Building a superpotential for an exponential wall, one function at a time

In the continuum in three dimensions, H = −∇² + V(r) (ħ = 1, mass ½), with V(r) = 4e^r. Bound the lowest level E with ℓ = 3 and with ℓ = 6 by factorizing H. Errors are relative to the kinetic energy.

Bounds are rounded outwards (lower ones down, upper ones up). Errors come from the printed numbers, unless stated otherwise.

For ℓ = 3 and any φ(r), let A = d/dr − 4/r + φ. On reduced radial functions H = A†A + L, where L = V + φ′ + 8φ/r − φ², so E ≥ inf L (Barta), as A†A ≥ 0. If the solution of Au = 0 has a finite norm and energy, it gives the upper bound ⟨L⟩. Maximizing inf L is a convex problem. Of 27 candidate terms, each step adds the one that does best and can be rounded and proved in interval arithmetic, with near ties going to the shorter formula. A few of the others, picked by rank, are compared with it, using unrounded and uncertified optima. The tables give each step's bounds, L at a few radii, and the time to round and prove the lower bound. Errors are measured from the middle of the node count's interval.

1. Alone, r/√(25 + r²) leaves an error of 3.5%. Using r/(25 + r²) instead would make it 1.4 times as large, and using r e^(−0.04r²) instead would make it 1.5 times as large. With φ = 12.5r/√(25 + r²), L = 4e^r + 112.5/√(25 + r²) − 156.25r²/(25 + r²) − 12.5r²/(25 + r²)^(3/2) ≥ 26.35, tightest at r ≈ 1.4. Here u = r⁴ exp(−12.5√(25 + r²)).
2. Adding r e^(−0.04r²) removes 13% of the error. That gain would be 84% as large with r/(25 + r²), 8.4% with 1/√r and 3.5% with r e^(−2r). With φ = 19r/√(25 + r²) − 1.31r e^(−0.04r²), L = 4e^r − 11.79e^(−0.04r²) + 0.1048r²e^(−0.04r²) + 171/√(25 + r²) − 1.7161r²e^(−0.08r²) + 49.78r²e^(−0.04r²)/√(25 + r²) − 361r²/(25 + r²) − 19r²/(25 + r²)^(3/2) ≥ 26.4, tightest at r ≈ 0 and 1.5. Here u = r⁴ exp(−19√(25 + r²) − 16.375e^(−0.04r²)).
3. Adding r e^(−r) removes 99% of the error. That gain would be 99% as large with r/√(0.25 + r²), 98% with r/(0.25 + r²) and 89% with r e^(−4r²). With φ = 44.5r/√(25 + r²) − 6.726r e^(−0.04r²) + 0.3528r e^(−r), φ′ = 1112.5/(25 + r²)^(3/2) + 0.26904(2r² − 25)e^(−0.04r²) + 0.3528(1 − r)e^(−r) and L ≥ 26.741, tightest at r ≈ 0, 1.1 and 1.8.

A validated node count gives 26.7440294 < E < 26.7440295, with a kinetic energy near 11.1.
step | lower | error | upper | error | L(0.6) | L(1) | L(1.3) | L(1.6) | L(2) | time
1 | 26.35 | 3.5% | 26.778 | 0.31% | 27.37 | 26.83 | 26.41 | 26.51 | 28.58 | 30 ms
2 | 26.4 | 3.1% | 26.757 | 0.12% | 27.39 | 26.95 | 26.52 | 26.45 | 27.86 | 70 ms
3 | 26.741 | 0.027% | 26.7440360 | 0.000059% | 26.7670 | 26.7423 | 26.7422 | 26.7422 | 26.7533 | 0.2 s

Refitting without one term multiplies the final unrounded error by 190 (r/√(25 + r²)), 130 (r e^(−0.04r²)) and 120 (r e^(−r)).

For ℓ = 6, L = V + φ′ + 14φ/r − φ².

1. Alone, r/√(25 + r²) leaves an error of 3.6%. Using r/(25 + r²) instead would make it 1.4 times as large, and using r e^(−0.04r²) instead would make it 1.5 times as large. With φ = 13.4r/√(25 + r²), L = 4e^r + 201/√(25 + r²) − 179.56r²/(25 + r²) − 13.4r²/(25 + r²)^(3/2) ≥ 41.08, tightest at r ≈ 1.7. Here u = r⁷ exp(−13.4√(25 + r²)).
2. Adding r e^(−0.04r²) removes 60% of the error. That gain would be 89% as large with r/(25 + r²). With φ = 32r/√(25 + r²) − 3.9r e^(−0.04r²), L = 4e^r − 58.5e^(−0.04r²) + 0.312r²e^(−0.04r²) + 480/√(25 + r²) − 15.21r²e^(−0.08r²) + 249.6r²e^(−0.04r²)/√(25 + r²) − 1024r²/(25 + r²) − 32r²/(25 + r²)^(3/2) ≥ 41.5, tightest at r ≈ 0 and 1.8. Here u = r⁷ exp(−32√(25 + r²) − 48.75e^(−0.04r²)).
3. Adding r e^(−0.2r) removes 99% of the error. That gain would be 99% as large with r/√(0.25 + r²). With φ = 45.3r/√(25 + r²) − 7.52r e^(−0.04r²) + 0.9793r e^(−0.2r), φ′ = 1132.5/(25 + r²)^(3/2) + 0.3008(2r² − 25)e^(−0.04r²) + 0.19586(5 − r)e^(−0.2r) and L ≥ 41.7795, tightest at r ≈ 1.4 and 2.0.

A validated node count gives 41.7836738 < E < 41.7836740, with a kinetic energy near 19.6.
step | lower | error | upper | error | L(1) | L(1.4) | L(1.7) | L(2) | time
1 | 41.08 | 3.6% | 41.880 | 0.49% | 43.29 | 41.69 | 41.09 | 41.77 | 30 ms
2 | 41.5 | 1.4% | 41.7916 | 0.040% | 42.47 | 41.88 | 41.53 | 41.65 | 60 ms
3 | 41.7795 | 0.021% | 41.783691 | 0.000087% | 41.8046 | 41.7798 | 41.7814 | 41.7795 | 0.1 s

At step 3 the dual optimum (uncertified), the lowest-energy distribution that these terms can't rule out, puts probabilities 0.57 and 0.43 at r ≈ 1.42 and 2.01. Its ⟨r⟩ ≈ 1.67 and ⟨V⟩ ≈ 22.3 compare with the true 1.67 and 22.2.

These factorizations alone put the excitation energy between 15.0354 and 15.0427.